Replacing the long-range repulsion in a 12-dot piece of the triangular lattice by a short-range lower bound

The dots, with one orbital each, lie on a triangular grid:

             1
   2   3   4   5   6
 7   8           9  10  11
                      12

The 17 nearest-neighbour bonds are 2–3–4–5–6, 7–8, 9–10–11–12, 1–4, 1–5, 2–7, 2–8, 3–8, 5–9, 6–9, 6–10 and 10–12. The Hamiltonian is H = −t Σ hᵢⱼ + U Σ nᵢ↑nᵢ↓ + Σ Vᵢⱼnᵢnⱼ, where hᵢⱼ = Σσ (c†ᵢσ cⱼσ + h.c.) hops along a bond. Here t = 1 and U = 4, so energies are in units of t. The last sum has each pair of dots once. At r spacings apart, Vᵢⱼ is 1.6/r rounded to 0.01.

E₀ is the lowest energy of this finite extended Hubbard model with four electrons. How much of the repulsion can a short-range model keep, while staying below it as an operator?

Bounds are rounded outwards (lower ones down, upper ones up), and the uniform repulsion W is rounded down. Errors come from the printed numbers.

Up to one-body terms the repulsion is ½Σᵢⱼ Vᵢⱼnᵢnⱼ, with Vᵢᵢ = U. Some of its rows are:
dot 1: 4.00, 0.60, 0.92, 1.60, 1.60, 0.92, 0.46, 0.60, 0.80, 0.60, 0.46, 0.44
dot 2: 0.60, 4.00, 1.60, 0.80, 0.53, 0.40, 1.60, 1.60, 0.44, 0.35, 0.29, 0.30
dot 3: 0.92, 1.60, 4.00, 1.60, 0.80, 0.53, 0.92, 1.60, 0.60, 0.44, 0.35, 0.37
dot 4: 1.60, 0.80, 1.60, 4.00, 1.60, 0.80, 0.60, 0.92, 0.92, 0.60, 0.44, 0.46
dot 5: 1.60, 0.53, 0.80, 1.60, 4.00, 1.60, 0.44, 0.60, 1.60, 0.92, 0.60, 0.60
dot 6: 0.92, 0.40, 0.53, 0.80, 1.60, 4.00, 0.35, 0.44, 1.60, 1.60, 0.92, 0.80

Put xᵢ = nᵢ − ρᵢ, with ρ = (0.14, 0.47, 0.38, 0.23, 0.31, 0.32, 0.37, 0.45, 0.3, 0.45, 0.29, 0.29) rounded from the density of H's numerical ground state, so that Σxᵢ = 0; all eigenvalues below are on such neutral vectors. If V − W is positive semidefinite on them, dropping ½x·(V − W)x can only lower the energy. This is Onsager's argument, and it leaves the repulsion W and a one-body potential. The simpler model's ground state, tried in the full H, also gives an upper bound. A uniform on-site W can be as large as V's least eigenvalue, 1.799, whose charge pattern is (0.04, 0.20, −0.40, 0.40, −0.52, 0.30, −0.17, 0.14, 0.25, −0.39, 0.08, 0.08). With W = 1.79, the dropped term's mean in H's numerical ground state is spread over V's eigenvectors as follows.

eigenvalue v | ⟨x²⟩ along it | ½(v − 1.79)⟨x²⟩
1.799 | 0.3302 | 0.001
1.928 | 0.3532 | 0.024
2.231 | 0.3018 | 0.067
2.251 | 0.3084 | 0.071
2.322 | 0.2929 | 0.078
2.410 | 0.3658 | 0.113
2.551 | 0.2929 | 0.111
3.023 | 0.2684 | 0.165
3.710 | 0.2111 | 0.203
5.310 | 0.1375 | 0.242
7.278 | 0.0571 | 0.157

A small semidefinite program then chooses, for each of three ranges, a W that is positive semidefinite on neutral vectors and makes that mean nearly least, and V − W ⪰ 0 is checked exactly after rounding. The longest-ranged W is not shown. The table has each entry where some W isn't 0.

dot or pair | V | W on-site | W up to one bond
1 | 4.00 | 2.40 | 3.03
2 | 4.00 | 2.32 | 3.16
3 | 4.00 | 1.37 | 2.44
4 | 4.00 | 1.77 | 2.75
5 | 4.00 | 1.57 | 2.91
6 | 4.00 | 2.12 | 2.47
7 | 4.00 | 1.82 | 3.39
8 | 4.00 | 2.41 | 3.04
9 | 4.00 | 2.15 | 2.52
10 | 4.00 | 1.74 | 3.00
11 | 4.00 | 2.32 | 3.37
12 | 4.00 | 2.29 | 3.32
1–4 | 1.60 | 0 | 0.77
1–5 | 1.60 | 0 | 0.79
2–3 | 1.60 | 0 | 0.48
2–7 | 1.60 | 0 | 0.92
2–8 | 1.60 | 0 | 0.73
3–4 | 1.60 | 0 | 0.41
3–8 | 1.60 | 0 | 0.43
4–5 | 1.60 | 0 | 0.70
5–6 | 1.60 | 0 | 0.46
5–9 | 1.60 | 0 | 0.46
6–9 | 1.60 | 0 | 0.28
6–10 | 1.60 | 0 | 0.45
7–8 | 1.60 | 0 | 0.89
9–10 | 1.60 | 0 | 0.47
10–11 | 1.60 | 0 | 0.90
10–12 | 1.60 | 0 | 0.89
11–12 | 1.60 | 0 | 1.07

Each interacting model's energy is certified by Cholesky factorization in every spin sector, in about 2.2 s. The best determinant found, which breaks spin symmetry with |n↑ − n↓| up to 0.23, gives −5.754, which is 0.338 above the last row's upper bound. Errors are measured from that bound, as shares of this correlation energy.

W | largest eigenvalue of V − W | dropped term's mean in H's state | Σ⟨nᵢ↑nᵢ↓⟩ in the simpler model | E₀ ≥ | E₀ ≤ | lower bound's error
none (Hartree) | 7.28 | 3.846 | 0.37 | −10.385 | −4.747 | 1270%
uniform on-site | 5.49 | 1.232 | 0.21 | −7.442 | −5.913 | 399%
on-site | 5.25 | 0.911 | 0.20 | −7.110 | −5.938 | 301%
up to one bond | 2.68 | 0.250 | 0.17 | −6.358 | −6.074 | 79%
up to two bonds | 0.70 | 0.096 | 0.18 | −6.191 | −6.090 | 29%
all of V | 0.00 | 0.000 | 0.18 | −6.093 | −6.092 | –

Cutting V off in the fluctuations x, while keeping the one-body potential, isn't safe. Taking U alone or U and the bonds' Vᵢⱼ as W leaves least eigenvalues of −2.20 and −2.17 in V − W, and gives energies of about −4.167 and −5.843, both above E₀.